Relaxation rate of a birth–death process with self-repressed production

A count n = 0, 1, 2, … rises by one at rate b(n) = 10/(n + 2) (self-repressed production) and falls by one at rate d(n) = n (decay). Bound the generator's gap Δ, with no cut-off on n.

Bounds are rounded outwards (lower ones down, upper ones up), and the constant B in Hardy's inequality is rounded up. Percentages come from the printed bounds.

For any observable f, the differences f(n+1) − f(n) decay under a tridiagonal matrix whose row n is −d(n), a(n) = b(n) + d(n+1), −b(n+1). Constants drop out, so its lowest level is Δ. A positive trial vector with successive ratios v(n) gives Chen's Barta-type bound Δ ≥ inf κ(n), κ = a(n) − d(n)/v(n−1) − b(n+1)v(n).
With v = 1, κ = (n² + 5n + 16)/[(n + 2)(n + 3)], and runs 8/3, 11/6, 1.5, 4/3, 26/21, 33/28, …. Its infimum is the limit n → ∞, so Δ ≥ 1.
With v = 8/7, κ = (7n³ + 91n² + 242n + 736)/[56(n + 2)(n + 3)], and runs 46/21, 1.60, 41/28, 1.47, 1.53, 1.625, …. Its least value is at n = 2, so Δ ≥ 41/28.

From π(n+1)/π(n) = b(n)/d(n+1), the equilibrium π runs 0.0381, 0.1905, 0.3176, 0.2647, 0.1323, 0.0441, 0.0105, …, with median 2. Hardy's inequality gives Δ ≥ 1/(4B), where B is the largest product of a tail's probability and the resistance Σ1/(πb) between it and the median. From the unrounded π, the largest on each side are 0.229 × 1.57 for n ≤ 1 and 0.189 × 3.15 for n ≥ 4. So Δ ≥ 1/(4 × 0.596) ≥ 0.419.

To force κ ≥ x, take p(n) = b(n+1)v(n) from the pivots p(n) = a(n) − x − b(n)d(n)/p(n−1):
n | b | d | a | p at x = 1.53, rounded down | at 1.54, up
0 | 5 | 0 | 6 | 4.47 | 4.46
1 | 10/3 | 1 | 16/3 | 3.057 | 3.046
2 | 2.5 | 2 | 5.5 | 2.334 | 2.319
3 | 2 | 3 | 6 | 1.899 | 1.873
4 | 5/3 | 4 | 20/3 | 1.626 | 1.568
5 | 10/7 | 5 | 52/7 | 1.505 | 1.334
6 | 1.25 | 6 | 8.25 | – | 1.088
7 | 10/9 | 7 | 82/9 | – | 0.4225
8 | 1 | 8 | 10 | – | −10.47
As p(5) ≥ (6/5)b(6), continue with v = 6/5. Then κ(6 + j) − 1.53 ≥ (50j³ + 991j² + 5397j + 8352)/[300(j + 8)(j + 9)] ≥ 0, so Δ ≥ 1.53. The pivot −10.47 shows that a finite block has a level at or below 1.54, so Δ ≤ 1.54.

The same two tests, with x optimized:
pivots kept | tail v | Δ ≥ | Δ ≤ | width over the best upper bound | seconds
2 | 8/7 | 1.464 | 3.82 | 153% | 0.09
3 | 6/5 | 1.489 | 2.62 | 74% | 0.08
5 | 10/9 | 1.5365 | 1.71 | 11% | 0.08
6 | 11/10 | 1.53746 | 1.590 | 3.4% | 0.08
8 | 11/10 | 1.53819 | 1.5404 | 0.14% | 0.09
9 | 11/10 | 1.53825 | 1.53855 | 0.020% | 0.07
11 | 21/20 | 1.53827 | 1.53828 | <0.001% | 0.08

So 1.53827 ≤ Δ ≤ 1.53828, a width of under 0.001% of the upper bound. Hardy reaches 27% of that bound, and v = 8/7 reaches 95%. The test function n has ⟨b⟩/Var n ≈ 2.45/1.56, about 1.02 times that bound (uncertified).